Metropolis dynamics of a binary source with two bits of memory

A doubly infinite stationary sequence of bits continues with a 1 after 00, 01, 10 and 11 with probabilities 3/4, 1/2, 1/4 and 1/4. Each site flips at the rate min(1, new probability/old probability). Bound the generator's gap Δ in equilibrium.

All bounds are rounded outwards (lower ones down, upper ones up), and the certificate's g − Σa is rounded down. The percentage width comes from the printed bounds, as does the percentage after “at least”, which is rounded down.

Minus the generator is H = Σhᵢ, where hᵢ flips site i (the dot), and is a projector times the sum g of its two rates:
context | 0 → 1 | 1 → 0 | g
00·00 | 1 | 1/18 | 19/18
00·01 10·00 | 1 | 1/2 | 3/2
00·10 01·00 | 1 | 1/3 | 4/3
00·11 11·00 | 1 | 1 | 2
01·01 10·10 | 1/3 | 1 | 4/3
01·10 | 1 | 2/3 | 5/3
01·11 11·10 | 1/2 | 1 | 3/2
10·01 | 2/9 | 1 | 11/9
10·11 11·01 | 1/9 | 1 | 10/9
11·11 | 1/6 | 1 | 7/6

Path coupling gives Δ ≥ κ if a one-site difference between two copies always heals faster, by κ, than it spreads. It spreads to a neighbour at the difference of that neighbour's two flip rates. The worst contexts, one for each net rate:
context | healing rate | spreading rates at offsets −2,−1,1,2 | net
0110·0011 | 3/2 | 2/3, 1/2, 2/3, 8/9 | −11/9
1000·0011 | 19/18 | 7/9, 0, 2/3, 8/9 | −23/18
0100·0010 | 19/18 | 2/3, 2/3, 2/3, 2/3 | −29/18
0100·0011 | 19/18 | 2/3, 2/3, 2/3, 8/9 | −11/6
1100·0011 | 19/18 | 8/9, 2/3, 2/3, 8/9 | −37/18
So it fails.

On 2 free sites (in parentheses) between fixed ones, the slowest blocks of H are
00(00,01,10,11)00: [[36,−18,−18,0], [−1,19,0,−18], [−1,0,19,−18], [0,−6,−6,12]]/18, eigenvalues 0, 19/18, 14/9, 13/6
00(00,01,10,11)01 (and 1 more with this spectrum): [[36,−18,−18,0], [−9,27,0,−18], [−1,0,7,−6], [0,−6,−18,24]]/18, characteristic polynomial x(108x³ − 564x² + 899x − 432), eigenvalues 0, 0.907, 1.66, 2.65
01(00,01,10,11)01 (and 1 more with this spectrum): [[11,−2,−9,0], [−9,18,0,−9], [−3,0,4,−1], [0,−6,−9,15]]/9, characteristic polynomial x(9x − 13)(27x² − 105x + 82), eigenvalues 0, (35 − √241)/18, 13/9, (35 + √241)/18
10(00,01,10,11)01: [[12,−6,−6,0], [−3,5,0,−2], [−3,0,5,−2], [0,−6,−6,12]]/6, eigenvalues 0, 5/6, 2, 17/6
11(00,01,10,11)11: [[4,−2,−2,0], [−18,21,0,−3], [−18,0,21,−3], [0,−18,−18,36]]/18, characteristic polynomial x(6x − 7)(54x² − 183x + 134), eigenvalues 0, (61 − √505)/36, 7/6, (61 + √505)/36

On 3 free sites, the slowest blocks of H are
01(000,001,010,011,100,101,110,111)01 (and 1 more with this spectrum): [[54,−18,−18,0,−18,0,0,0], [−9,21,0,−6,0,−6,0,0], [−9,0,33,−6,0,0,−18,0], [0,−18,−18,45,0,0,0,−9], [−6,0,0,0,28,−4,−18,0], [0,−18,0,0,−18,45,0,−9], [0,0,−12,0,−18,0,32,−2], [0,0,0,−18,0,−18,−18,54]]/18, eigenvalues 0, 0.753, 1.45, 2.00, 2.60, …
01(000,001,010,011,100,101,110,111)10: [[40,−18,−4,0,−18,0,0,0], [−6,14,0,−2,0,−6,0,0], [−18,0,54,−18,0,0,−18,0], [0,−18,−12,39,0,0,0,−9], [−6,0,0,0,14,−6,−2,0], [0,−18,0,0,−18,39,0,−3], [0,0,−12,0,−18,0,39,−9], [0,0,0,−18,0,−18,−18,54]]/18, eigenvalues 0, (53 − √769)/36, 1.12, 2.00, (53 + √769)/36, …

A short certificate, checked exactly, is M = 0.5{h₁,h₂} + 0.5{h₂,h₃} + {h₁,h₃} + ΣᵢΣ_P aᵢ(P) g(P) Pᵢ ≥ 0, where h = Σg(P) P, with one projector P for each context:
context | g | a₁, a₂, a₃ | g − Σa
00·00 | 19/18 | 0.47, −0.03, 0.46 | 0.155
00·01 | 3/2 | 0.25, 0.05, 1.05 | 0.15
00·10 | 4/3 | 0.46, 0.18, 0.54 | 0.153
00·11 | 2 | 0.6, 0.3, 0.95 | 0.15
01·00 | 4/3 | 0.55, 0.18, 0.45 | 0.153
01·01 | 4/3 | 0.75, 0.27, 0.16 | 0.153
01·10 | 5/3 | 0.8, −0.09, 0.8 | 0.156
01·11 | 3/2 | 0.85, 0.4, 0.1 | 0.15
10·00 | 3/2 | 1.05, 0.05, 0.25 | 0.15
10·01 | 11/9 | 0.54, 0, 0.53 | 0.152
10·10 | 4/3 | 0.17, 0.27, 0.74 | 0.153
10·11 | 10/9 | 0.2, 0.05, 0.71 | 0.151
11·00 | 2 | 0.92, 0.32, 0.61 | 0.15
11·01 | 10/9 | 0.8, 0.03, 0.13 | 0.151
11·10 | 3/2 | 0.11, 0.4, 0.84 | 0.15
11·11 | 7/6 | 0.6, 0, 0.41 | 0.156
The anticommutators have total weight 1 at each distance up to 2, as in H², and farther terms commute and have products ≥ 0. So the translates of M add up to at most H² − 0.15H, and Δ ≥ 0.15.

The transfer matrix on 00, 01, 10, 11 is [[1,3,0,0], [0,0,2,2], [3,1,0,0], [0,0,3,1]]/4. From (x − 1)(16x³ + 8x² + 7x + 2) = 0 its top eigenvalue is 1, with left vector (3, 3, 3, 2) and right (1, 1, 1, 1). So P(000) = 3/44, P(001) = 9/44, P(010) = 3/22, P(011) = 3/22, P(100) = 9/44, P(101) = 3/44, P(110) = 3/22, P(111) = 1/22.

Upper bounds. A test function Σₓe^(ikx)uₓ gives Δ ≤ f/S, its Dirichlet form over its variance, per site. Below, [w] is 1 where the string w occurs and 0 elsewhere. For u = [0] at k = π/2, f sums probability × rate × |change|² over one direction of each move that contributes: 00(1→0)00 27/352 × 1/18 × 1; 00(1→0)01 9/352 × 1/2 × 1; 00(1→0)10 27/352 × 1/3 × 1; 00(1→0)11 9/352 × 1 × 1; 10(1→0)00 9/352 × 1/2 × 1; 10(1→0)01 3/352 × 1 × 1; 10(1→0)1 3/88 × 1 × 1; 01(1→0)00 27/352 × 1/3 × 1; 01(1→0)01 9/352 × 1 × 1; 01(1→0)10 9/352 × 2/3 × 1; 01(1→0)11 3/352 × 1 × 1; 11(1→0) 1/22 × 1 × 1. S is the Fourier sum of the covariances at all distances, and both come from unrounded values. The best few distinct bounds from each length of string, with k the best multiple of π/2 or π/3 for each u:
u | mean | covariance at distance 0, 1, … | k | S | f | Δ ≤
[0] | 6/11 | 30/121, −3/121, −45/484 | π/2 | 74/143 | 173/704 | 0.475
[00] | 3/11 | 24/121, −3/484, −111/1936 | π/2 | 54/143 | 87/352 | 377/576
[01] | 3/11 | 24/121, −9/121, −39/968 | π/2 | 4/13 | 173/704 | 0.799
[001] | 9/44 | 315/1936, −81/1936, −81/1936 | π/2 | 657/2288 | 15/64 | 715/876
[010] | 3/22 | 57/484, −9/484, −3/1936 | 2π/3 | 315/1628 | 123/704 | 0.903
[1001] | 27/176 | 0.130, −729/30976, −729/30976, 0.0196 | 2π/3 | 21573/104192 | 987/5632 | 259/306
Optimizing u on 3, 4, 5, 7, 9 sites (4, 8, 16, 64, 256 parameters, 0.5 s) gives Δ ≤ 0.421, 0.4171, 0.4141, 0.4138, 0.4138 at k = 13π/24.

Lower bounds. Let εₘ be the least nonzero level of m consecutive terms with the worst fixed boundary. Terms more than 2 apart commute, so their products are ≥ 0, and ‖h‖ ≤ 2. Squaring the block and adding its translates, as Knabe did, then gives Δ ≥ (mεₘ − 2² × 2)/(m − 2), which no length below makes positive. More flexibly, a semidefinite program makes Σᵢⱼhᵢhⱼ/(m − |i − j|) − γΣhᵢ/m + Y⊗1 − 1⊗Y ≥ 0 on the block, where Y acts on the excited states of m − 1 terms, within each class of strings that they connect. Over all translates Y cancels and only distant products are missing, so H² ≥ γH and Δ ≥ γ.
m | largest matrix | εₘ ≥ | that boundary | unknowns in Y | γ | seconds
3 | 8 | 0.7019 | 01…10 | 96 | 0.344 | 0.08
4 | 16 | 0.6512 | 00…10 | 448 | 0.391 | 0.2
5 | 32 | 0.5596 | 01…10 | 1920 | 0.4052 | 2
6 | 64 | 0.5405 | 00…10 | 7936 | 0.4091 | 83
7 | 128 | 0.5330 | 00…00 | – | not run | 0.1
8 | 256 | 0.5002 | 01…10 | – | not run | 0.5

What mattered at m = 5. Each version of that inequality is limited by a worst block state (uncertified), whose products at distance 0, 1, … add up to about the best γ, in units of its energy. With Y = 0 it has 22, 3, 50, 3, 22% of its energy on successive terms, whereas Y forces equal shares.
version | % of its energy in the leading contexts | products by distance | γ
Y = 0 | 01·01: 15, 10·10: 15, 00·10: 12, 01·00: 12, the rest: 46 | 1.4200, −0.1563, −1.2224, 0.0097, 0.0063 | 0.0573
no products beyond distance 2 | 01·01: 10.8, 10·10: 10.8, 00·10: 10.6, 01·00: 10.6, the rest: 57.2 | 1.419, −0.183, −0.867 | 0.368
full | 01·01: 11.6, 10·10: 11.6, 00·10: 10.9, 01·00: 10.9, the rest: 55.0 | 1.431, −0.167, −0.875, 0.011, 0.005 | 0.4052

So 0.4091 ≤ Δ ≤ 0.4138, a width of 1.1% of the upper bound. The level ε₈ exceeds Δ by at least 20%.